Testing the correlations of five spins 1

Let Cᵢⱼ = ⟨Sᵢ·Sⱼ⟩, with ħ = 1. Does any state have these values?
  (a) C₁₂ = −1.2, C₁₃ = 0, C₁₄ = 0, C₁₅ = −0.8, C₂₃ = 0.4, C₂₄ = −0.4, C₂₅ = 0, C₃₄ = −1, C₃₅ = −0.6, C₄₅ = 0
  (b) C₁₂ = −0.4, C₁₃ = 0, C₁₄ = −1.6, C₁₅ = 0, C₂₃ = −0.8, C₂₄ = 0, C₂₅ = 0, C₃₄ = 0, C₃₅ = −1.2, C₄₅ = 0
  (c) C₁₂ = −0.6, C₁₃ = −1.2, C₁₄ = 0.6, C₁₅ = −0.8, C₂₃ = 0.6, C₂₄ = −0.8, C₂₅ = 0.2, C₃₄ = −0.6, C₃₅ = 0.8, C₄₅ = −0.6

(a) Each lies in a pair's range, [−2, 1]. The total spin S of a group fixes Σ Sᵢ·Sⱼ over its pairs at [S(S+1) − Σ s(s+1)]/2, and two groups with largest spins a ≥ b have a scalar product of at least −b(a + 1). So sums of C have floors, which the tables test on each group of sites.

For three sites, the sum over all pairs is at least (0 − 3·2)/2, at S = 0. The sum from each site in turn to the rest, such as C₁₂ + C₁₃, is at least (−1)·3.
sites | all pairs ≥ −3 | each site with the rest ≥ −3
1 2 3 | −0.8 | −1.2, −0.8, 0.4
1 2 4 | −1.6 | −1.2, −1.6, −0.4
1 2 5 | −2 | −2, −1.2, −0.8
1 3 4 | −1 | 0, −1, −1
1 3 5 | −1.4 | −0.8, −0.6, −1.4
1 4 5 | −0.8 | −0.8, 0, −0.8
2 3 4 | −1 | 0, −0.6, −1.4
2 3 5 | −0.2 | 0.4, −0.2, −0.6
2 4 5 | −0.4 | −0.4, −0.4, 0
3 4 5 | −1.6 | −1.6, −1, −0.6

For four sites, the sum over all pairs is at least (0 − 4·2)/2, at S = 0. The sum from each site in turn to the rest, such as C₁₂ + C₁₃ + C₁₄, is at least (−1)·4. The three ways of splitting them into two pairs give sums such as C₁₃ + C₁₄ + C₂₃ + C₂₄, of at least (−2)·3.
sites | all pairs ≥ −4 | each site with the rest ≥ −4 | two against two ≥ −6
1 2 3 4 | −2.2 | −1.2, −1.2, −0.6, −1.4 | 0, −1.8, −2.6
1 2 3 5 | −2.2 | −2, −0.8, −0.2, −1.4 | −0.4, −2.2, −1.8
1 2 4 5 | −2.4 | −2, −1.6, −0.4, −0.8 | −1.2, −2.4, −1.2
1 3 4 5 | −2.4 | −0.8, −1.6, −1, −1.4 | −2.4, −1.8, −0.6
2 3 4 5 | −1.6 | 0, −1.2, −1.4, −0.6 | −2, −0.6, −0.6

For five sites, the sum over all pairs is at least (0 − 5·2)/2, at S = 0. The sum from each site in turn to the rest, such as C₁₂ + C₁₃ + C₁₄ + C₁₅, is at least (−1)·5.
sites | all pairs ≥ −5 | each site with the rest ≥ −5
1 2 3 4 5 | −3.6 | −2, −1.2, −1.2, −1.4, −1.4

All pass, which alone proves nothing. They belong to the mixture of 40% (1,5)↑₂↑₃↓₄, 30% (1,2)(3,4)↑₅ and 30% (1,2)(3,5)↑₄, where (i,j) is a singlet and an arrow a fully polarized spin.

(b) Each lies in a pair's range, [−2, 1].

sites | all pairs ≥ −3 | each site with the rest ≥ −3
1 2 3 | −1.2 | −0.4, −1.2, −0.8
1 2 4 | −2 | −2, −0.4, −1.6
1 2 5 | −0.4 | −0.4, −0.4, 0
1 3 4 | −1.6 | −1.6, 0, −1.6
1 3 5 | −1.2 | 0, −1.2, −1.2
1 4 5 | −1.6 | −1.6, −1.6, 0
2 3 4 | −0.8 | −0.8, −0.8, 0
2 3 5 | −2 | −0.8, −2, −1.2
2 4 5 | 0 | 0, 0, 0
3 4 5 | −1.2 | −1.2, 0, −1.2

sites | all pairs ≥ −4 | each site with the rest ≥ −4 | two against two ≥ −6
1 2 3 4 | −2.8 | −2, −1.2, −0.8, −1.6 | −2.4, −2.8, −0.4
1 2 3 5 | −2.4 | −0.4, −1.2, −2, −1.2 | −0.8, −2.4, −1.6
1 2 4 5 | −2 | −2, −0.4, −1.6, 0 | −1.6, −0.4, −2
1 3 4 5 | −2.8 | −1.6, −1.2, −1.6, −1.2 | −2.8, 0, −2.8
2 3 4 5 | −2 | −0.8, −2, 0, −1.2 | −1.2, −0.8, −2

sites | all pairs ≥ −5 | each site with the rest ≥ −5
1 2 3 4 5 | −4 | −2, −1.2, −2, −1.6, −1.2

All pass. They belong to the mixture of 40% (1,4)(2,3)↑₅, 40% (1,4)(3,5)↑₂ and 20% (1,2)(3,5)↑₄.

(c) Each lies in a pair's range, [−2, 1].

sites | all pairs ≥ −3 | each site with the rest ≥ −3
1 2 3 | −1.2 | −1.8, 0, −0.6
1 2 4 | −0.8 | 0, −1.4, −0.2
1 2 5 | −1.2 | −1.4, −0.4, −0.6
1 3 4 | −1.2 | −0.6, −1.8, 0
1 3 5 | −1.2 | −2, −0.4, 0
1 4 5 | −0.8 | −0.2, 0, −1.4
2 3 4 | −0.8 | −0.2, 0, −1.4
2 3 5 | 1.6 | 0.8, 1.4, 1
2 4 5 | −1.2 | −0.6, −1.4, −0.4
3 4 5 | −0.4 | 0.2, −1.2, 0.2

sites | all pairs ≥ −4 | each site with the rest ≥ −4 | two against two ≥ −6
1 2 3 4 | −2 | −1.2, −0.8, −1.2, −0.8 | −0.8, 0, −3.2
1 2 3 5 | −1 | −2.6, 0.2, 0.2, 0.2 | −1.2, 0, −0.8
1 2 4 5 | −2 | −0.8, −1.2, −0.8, −1.2 | −0.8, −2.8, −0.4
1 3 4 5 | −1.8 | −1.4, −1, −0.6, −0.6 | 0, −3.2, −0.4
2 3 4 5 | −0.4 | 0, 0.8, −2, 0.4 | −0.4, −0.4, 0

sites | all pairs ≥ −5 | each site with the rest ≥ −5
1 2 3 4 5 | −2.4 | −2, −0.6, −0.4, −1.4, −0.4

All pass. They belong to the mixture of 70% ↓₁↑₂↑₃↓₄↑₅, 20% (1,3)(2,5)↑₄ and 10% ↓₁↓₂↑₃↑₄↑₅.